O(3) quantum rotors on the Laves graph

Each site of the infinite Laves graph (the cubic (10,3)-a net) has a unit vector n with 3 components, whose squared angular momentum L² has levels l(l + 1). A site has 3 neighbours.
H = ½ Σ L_i² − 6 Σ_⟨ij⟩ n_i·n_j.
Bound the ground-state energy per site, e.

Bounds are rounded outwards (lower ones down, upper ones up). Gaps come from the printed bounds.

Write the coupling as −9n·γn, where the matrix γ has 1/3 on bonds. Then −1 ≤ γ ≤ 1, and dropping L² gives e ≥ −9. Next give each bond the share |γ_ij| of its ends' kinetic energy. Its ground state is rotation invariant, and there it is |γ_ij| times the pendulum L² − 18 cos θ, with cos θ = n_i·n_j, which is tridiagonal on the zonal harmonics C_l, since cos θ C_l = ((l + 1)C_(l+1) + l C_(l−1))/(2l + 1). Its off-diagonal entries are negative, so putting any positive numbers in place of the C_l bounds it by the least ratio of a row's value to its C_l. Successive ratios C_l/C_(l−1) = 0.695, 0.49, 0.354, 0.263, 0.202, 0.186, 1, 1, … give at least −12.52. The shares add up to ½ per site, so e ≥ −6.260.

Completing a square gives L_i² ≥ div F_i − F_i² for any tangent field F_i. For a matrix B = b(γ), let F_i be the part of (Bn)_i tangent to the sphere, and s = n_i·(Bn)_i. Then L_i² ≥ 2(B_ii − s) + s² − (Bn)_i², and s² − 2s ≥ −1. What is left of H is a quadratic form in unit vectors, which its extreme eigenvalue bounds, so
e ≥ tr b − 1/2 − ½ max(b² + 18γ),
with the trace taken per site and the maximum over −1 ≤ γ ≤ 1. Closed walks give tr γ² = 3/3² = 1/3, tr γ⁴ = 15/3⁴ and tr γ⁶ = 87/3⁶, while tr γ = tr γ³ = tr γ⁵ = 0.
b = 3.27 − 2.75γ has tr b = 3.27 and b² + 18γ = 10.6929 + 0.015γ + 7.5625γ² ≤ 18.271, so e ≥ −6.366.
b = 4.16 − 2.65γ − 1.23γ² has tr b = 3.75 and b² + 18γ = 17.3056 − 4.048γ − 3.2111γ² + 6.519γ³ + 1.5129γ⁴ ≤ 18.079, so e ≥ −5.790.
b = 4.25 − 2.11γ − 1.13γ² − 0.77γ³ has tr b ≈ 3.87333 and b² + 18γ = 18.0625 + 0.065γ − 5.1529γ² − 1.7764γ³ + 4.5263γ⁴ + 1.7402γ⁵ + 0.5929γ⁶ ≤ 18.063, so e ≥ −5.659.
The spherical model's b = √(18 − 18γ) has tr b ≥ 4.0127 by Gauss quadrature, so e ≥ −5.488, which is the spin-wave energy less 1/2.

From above, independent rotors with |ψ|² = exp(κ cos θ) have ⟨cos θ⟩ = m(κ) = coth κ − 1/κ and energy ¼κm − 9m². At κ = 7.9, m = 0.8734 and e ≤ −5.140. If |ψ|² is the distribution of the directions of correlated Gaussian vectors, the bound is only −4.206.

The table collects the lower bounds, by the degree of b. Gaps to −5.140 are relative to the best trial state's zero-point energy, −5.140 + 9 = 3.860.
method | e ≥ | gap | seconds
single bonds | −6.260 | 29% | –
degree 1 | −6.366 | 32% | 0.004
degree 2 | −5.790 | 17% | 0.007
degree 3 | −5.659 | 13% | 0.009
degree 5 | −5.541 | 10% | 0.02
degree 8 | −5.499 | 9.3% | 0.08
square root | −5.488 | 9.0% | 0.09
So −5.488 ≤ e ≤ −5.140. Second-order perturbation theory gives −(3/2 × 36)/6 ≈ −9.000, below the proved floor. Spin waves give −9 + 4.013 ≈ −4.99, above a trial state.

With N components, the coupling scaled as N(N − 1), and the better lower bound's gap relative to the size of the upper bound:
N | factor | e ≥ (bonds) | e ≥ (square root) | e ≤ | state | gap
2 | 1/3 | −2.169 | −1.967 | −1.835 | product | 7.2%
5 | 10/3 | −20.31 | −17.35 | −16.28 | product | 6.6%
9 | 12 | −71.88 | −60.40 | −56.77 | product | 6.4%
16 | 40 | −237.60 | −197.79 | −189.26 | Gaussian | 4.5%
32 | 496/3 | −976.20 | −808.39 | −790.89 | Gaussian | 2.2%